A local energy with a node for a linear rotor in an axial field

(a) A linear rotor has H = L² + V with V = −4 cos²θ + 2 cos³θ, in units of its rotational constant. E₀ < E₁ < … are its levels among functions of θ alone. Bound the excited level E₁.
(b) As in (a), with V = −4 cos²θ + 4 cos³θ.
(c) As in (a), with V = −4 cos²θ + 6 cos³θ.

Bounds are rounded outwards (lower ones down, upper ones up). Gaps and percentages come from the rounded numbers as printed.

(a) Here ∇²ψ = ψ″ + ψ′ cot θ, with weight sin θ. With c = cos θ ∈ [−1, 1], V = 2c³ − 4c².

Let ξ = P exp(−∫W dθ) have one node in 0 < θ < π. States that vanish at ξ's node form a subspace of codimension one, on which Barta's argument works on each side, so E₁ ≥ inf U with U = Hξ/ξ = V + div W − W² + (2WP′ − ∇²P)/P and div W = W′ + W cot θ. W is chosen to cancel the pole, and primes mean d/dθ.

Take P = c + 1/4 and W = (16c/15) sin θ. Then
  2WP′ − ∇²P = 32c³/15 − 2c/15 = (32c²/15 − 8c/15)(c + 1/4)
  V + div W − W² = 256c⁴/225 + 2c³ − 436c²/225 − 16/15
  U = 256c⁴/225 + 2c³ + 44c²/225 − 8c/15 − 16/15
  U + 6/5 = (c + 1)[(c − 1/4)²(256c/225 + 322/225) + (79/1800 − c/45)] ≥ 0
so E₁ ≥ −6/5 = −1.2.

Take P = c + 1/2 and W = (2c/3 − 1/3) sin θ. Then
  2WP′ − ∇²P = 4c³/3 − 2c²/3 + 2c/3 + 2/3 = (4c²/3 − 4c/3 + 4/3)(c + 1/2)
  V + div W − W² = 4c⁴/9 + 14c³/9 − 7c²/3 − 2c/9 − 7/9
  U = 4c⁴/9 + 14c³/9 − c² − 14c/9 + 5/9
  U + 2/5 = 4c⁴/9 + 14c³/9 − c² − 14c/9 + 43/45 = (c − 7/10)²[(c + 1)(4c/9 + 26/15) + 127/3600] + (1 − c)(757/9000 − c/16) + 193/40000 ≥ 0
so E₁ ≥ −2/5 = −0.4.

Upper bound. The eigenvalues of H on any two-dimensional subspace, its Ritz values, lie above E₀ and E₁ in turn. Take φ = 1 and the orthogonal χ = c. Matrix elements are taken as (g, Hh) = ∫(g′h′ + Vgh). Averaging over the normalized measure, ⟨cⁿ⁺²⟩/⟨cⁿ⟩ = (n + 1)/(n + 3) and odd moments vanish, so ⟨c²⟩ = 1/3 and ⟨c⁴⟩ = 1/5. Then
  (φ, Hφ) = ⟨2c³ − 4c²⟩ = −4/3
  (φ, Hχ) = ⟨2c⁴ − 4c³⟩ = 2/5
  (χ, Hχ) = ⟨2c⁵ − 4c⁴ − c² + 1⟩ = −4/5 − 1/3 + 1 = −2/15
  ‖χ‖² = ⟨c²⟩ = 1/3
The Ritz values solve (E + 4/3)(E + 2/5) = 12/25, so E₀ ≤ −13/15 − √((7/15)² + 12/25) = −13/15 − √157/15 < −1.70 and E₁ ≤ −13/15 + √((7/15)² + 12/25) = √157/15 − 13/15 < −0.03.

So −0.40 ≤ E₁ ≤ −0.03, a gap of 18% of the spacing E₁ − E₀ (2.05). Numerically (uncertified) E₁ ≈ −0.106. On the same scale the lower bounds −1.20 and −0.40 miss it by 53% and 14%, and the upper by 3.7%.

(b) With c = cos θ ∈ [−1, 1], V = 4c³ − 4c².

Take P = c + 3/5 and W = −(15/16) sin θ. Then
  2WP′ − ∇²P = −15c²/8 + 2c + 15/8 = (25/8 − 15c/8)(c + 3/5)
  V + div W − W² = 4c³ − 799c²/256 − 15c/8 − 225/256
  U = 4c³ − 799c²/256 − 15c/4 + 575/256
  U + 9/8 = 4c³ − 799c²/256 − 15c/4 + 863/256 = (c + 1)[4(c − 3/4)² + (287/256)(1 − c)] ≥ 0
so E₁ ≥ −9/8 > −1.13.

Take P = c + 2/3 and W = (3c/4 − 7/10) sin θ. Then
  2WP′ − ∇²P = 3c³/2 − 7c²/5 + c/2 + 7/5 = (3c²/2 − 12c/5 + 21/10)(c + 2/3)
  V + div W − W² = 9c⁴/16 + 59c³/20 − 729c²/400 − 7c/20 − 31/25
  U = 9c⁴/16 + 59c³/20 − 129c²/400 − 11c/4 + 43/50
  U + 11/50 = (c − 11/20)²[(c + 1)(9c/16 + 481/160) + 2331/6400] + (1/16)(c − 781/800)² + 71/81920 ≥ 0
so E₁ ≥ −11/50 = −0.22.

Upper bound. Take φ = 1 and the orthogonal χ = c. Averaging over the normalized measure, ⟨cⁿ⁺²⟩/⟨cⁿ⟩ = (n + 1)/(n + 3) and odd moments vanish, so ⟨c²⟩ = 1/3 and ⟨c⁴⟩ = 1/5. Then
  (φ, Hφ) = ⟨4c³ − 4c²⟩ = −4/3
  (φ, Hχ) = ⟨4c⁴ − 4c³⟩ = 4/5
  (χ, Hχ) = ⟨4c⁵ − 4c⁴ − c² + 1⟩ = −4/5 − 1/3 + 1 = −2/15
  ‖χ‖² = ⟨c²⟩ = 1/3
The Ritz values solve (E + 4/3)(E + 2/5) = 48/25, so E₀ ≤ −13/15 − √((7/15)² + 48/25) = −13/15 − √481/15 < −2.32 and E₁ ≤ −13/15 + √((7/15)² + 48/25) = √481/15 − 13/15 < 0.60.

So −0.22 ≤ E₁ ≤ 0.60, a gap of 23% of the spacing E₁ − E₀ (3.57). Numerically (uncertified) E₁ ≈ 0.420. On the same scale the lower bounds −1.13 and −0.22 miss it by 43% and 18%, and the upper by 5.0%.

(c) With c = cos θ ∈ [−1, 1], V = 6c³ − 4c².

Take P = c + 11/16 and W = −(176/135) sin θ. Then
  2WP′ − ∇²P = −352c²/135 + 2c + 352/135 = (512/135 − 352c/135)(c + 11/16)
  V + div W − W² = 6c³ − 41924c²/18225 − 352c/135 − 30976/18225
  U = 6c³ − 41924c²/18225 − 704c/135 + 38144/18225
  U + 1 = (c + 1)[6(c − 2/3)² + (7634/18225 − 5474c/18225)] + 1/135 ≥ 0
so E₁ ≥ −1.

Take P = c + 7/10 and W = (2c/3 − 77/85) sin θ. Then
  2WP′ − ∇²P = 4c³/3 − 154c²/85 + 2c/3 + 154/85 = (4c²/3 − 140c/51 + 44/17)(c + 7/10)
  V + div W − W² = 4c⁴/9 + 1222c³/255 − 105589c²/65025 − 154c/255 − 32237/21675
  U = 4c⁴/9 + 1222c³/255 − 18889c²/65025 − 854c/255 + 23863/21675
  U + 1/5 = (c + 1)[(c − 1/2)²(4c/9 + 1222/255) + (2786c/65025 + 1317/14450)] + 1/85 ≥ 0
so E₁ ≥ −1/5 = −0.2.

Upper bound. Take φ = 1 and the orthogonal χ = c. Averaging over the normalized measure, ⟨cⁿ⁺²⟩/⟨cⁿ⟩ = (n + 1)/(n + 3) and odd moments vanish, so ⟨c²⟩ = 1/3 and ⟨c⁴⟩ = 1/5. Then
  (φ, Hφ) = ⟨6c³ − 4c²⟩ = −4/3
  (φ, Hχ) = ⟨6c⁴ − 4c³⟩ = 6/5
  (χ, Hχ) = ⟨6c⁵ − 4c⁴ − c² + 1⟩ = −4/5 − 1/3 + 1 = −2/15
  ‖χ‖² = ⟨c²⟩ = 1/3
The Ritz values solve (E + 4/3)(E + 2/5) = 108/25, so E₀ ≤ −13/15 − √((7/15)² + 108/25) < −2.99 and E₁ ≤ −13/15 + √((7/15)² + 108/25) = √1021/15 − 13/15 < 1.27.

So −0.20 ≤ E₁ ≤ 1.27, a gap of 29% of the spacing E₁ − E₀ (5.08). Numerically (uncertified) E₁ ≈ 0.793. On the same scale the lower bounds −1.00 and −0.20 miss it by 35% and 20%, and the upper by 9.4%.